Anticommutation bounds for Ising bonds with mixed axes in a field on a tube of 4 stacked triangles

With Pauli matrices X, Y, Z on 12 sites, H is the sum of
XᵢXⱼ on i–j = 4–5, 4–6, 5–6, 7–8, 7–9, 8–9
2ZᵢZⱼ on i–j = 1–4, 2–5, 3–6, 7–10, 8–11, 9–12
2YᵢYⱼ on i–j = 1–2, 1–3, 2–3, 4–7, 5–8, 6–9, 10–11, 10–12, 11–12
−2Zᵢ on every site
Bound its lowest eigenvalue E₀.

Bounds, including those on the stars' eigenvalues, are rounded outwards (lower ones down, upper ones up). Percentages come from the printed bounds.

The 33 terms alone give E₀ ≥ −6×1 − 27×2 = −60. If strings P anticommute in pairs, (Σ cP)² = Σ c². Split H into such groups, and add up their minima:
  X₄X₅ + 2Z₂Z₅ + 2Y₅Y₈ ≥ −3
  X₄X₆ − 2Z₆ ≥ −√5
  X₅X₆ + 2Z₃Z₆ ≥ −√5
  X₇X₈ + 2Y₄Y₇ − 2Z₇ ≥ −3
  X₇X₉ + 2Y₆Y₉ − 2Z₉ ≥ −3
  X₈X₉ + 2Z₈Z₁₁ ≥ −√5
  2Z₇Z₁₀ + 2Y₁₀Y₁₁ ≥ −√8
  2Y₁Y₂ − 2Z₁ ≥ −√8
  2Y₁Y₃ − 2Z₃ ≥ −√8
  2Y₂Y₃ − 2Z₂ ≥ −√8
  2Y₁₀Y₁₂ − 2Z₁₂ ≥ −√8
  2Y₁₁Y₁₂ − 2Z₁₁ ≥ −√8
  the 6 terms left, one by one, ≥ −12
So E₀ ≥ −3×3 − 3×√5 − 6×2 − 6×√8 ≥ −44.679.

Halving some terms between two groups does better:
  X₄X₅ + Y₅Y₈ − 2Z₅ ≥ −√6
  X₄X₆ + Y₄Y₇ − 2Z₄ ≥ −√6
  X₅X₆ + Y₆Y₉ − 2Z₆ ≥ −√6
  X₇X₈ + Y₄Y₇ − 2Z₇ ≥ −√6
  X₇X₉ + Y₆Y₉ − 2Z₉ ≥ −√6
  X₈X₉ + Y₅Y₈ − 2Z₈ ≥ −√6
  2Z₁Z₄ + Y₁Y₃ ≥ −√5
  2Z₂Z₅ + Y₂Y₃ ≥ −√5
  2Z₃Z₆ + Y₁Y₃ ≥ −√5
  2Z₇Z₁₀ + Y₁₀Y₁₂ ≥ −√5
  2Z₈Z₁₁ + Y₁₀Y₁₁ ≥ −√5
  2Z₉Z₁₂ + Y₁₀Y₁₂ ≥ −√5
  Y₁Y₂ − 2Z₁ ≥ −√5
  Y₁Y₂ − 2Z₂ ≥ −√5
  Y₂Y₃ − 2Z₃ ≥ −√5
  Y₁₀Y₁₁ − 2Z₁₀ ≥ −√5
  Y₁₁Y₁₂ − 2Z₁₁ ≥ −√5
  Y₁₁Y₁₂ − 2Z₁₂ ≥ −√5
So E₀ ≥ −6×√6 − 12×√5 ≥ −41.530.

Or split H into stars, each with the field on a site and half of each of its bonds. Their lowest eigenvalues are at least −3.606 for {1,2,3,10,11,12} and −3.317 for {4…9}, so E₀ ≥ −41.538.

From above, take a stabilizer state with Z₁ = Z₅ = Z₆ = Z₈ = Z₉ = Z₁₀ = +1 and Y₂Y₃ = Y₄Y₇ = Y₁₁Y₁₂ = −1. The other 24 terms average 0, as each anticommutes with one of these (X₄X₅ with Z₅, X₄X₆ with Z₆, X₅X₆ with Z₅, X₇X₈ with Z₈, X₇X₉ with Z₉, X₈X₉ with Z₈, Z₁Z₄ with Y₄Y₇, Z₂Z₅ with Y₂Y₃, …). So E₀ ≤ −9×2 = −18.

A Lanczos vector on 4096 states certifies E₀ ≤ −21.31787. Relative to that upper bound, the groups are 95% off, the stars 95% and the stabilizer state 16%. A moment bound minimizes ⟨H⟩ requiring only ⟨O†O⟩ ≥ 0, for O in the span of 1 and:
  the 36 single Paulis (20 moments after symmetry): E₀ ≥ −31.065, 46% off
  the 33 terms, knowing only which anticommute (Lovász): E₀ ≥ −41.421, 94% off
  the terms, with their true products (60 moments): E₀ ≥ −22.635, 6.2% off
  + all strings on a site or bond (251 moments, 0.5 s): E₀ ≥ −21.679, 1.7% off
  + products of touching terms (357 moments, 0.7 s): E₀ ≥ −21.460, 0.67% off
  + products of any two terms (1984 moments, 110 s): E₀ ≥ −21.3203, 0.011% off

Uncertified means of each type of term:
term | Lovász | last relaxation | a ground state
XX | −0.350 | −0.234 | −0.234
ZZ | −0.869 | 0.090 | 0.093
YY | −0.447 | −0.476 | −0.476
Z | 0.869 | 0.518 | 0.520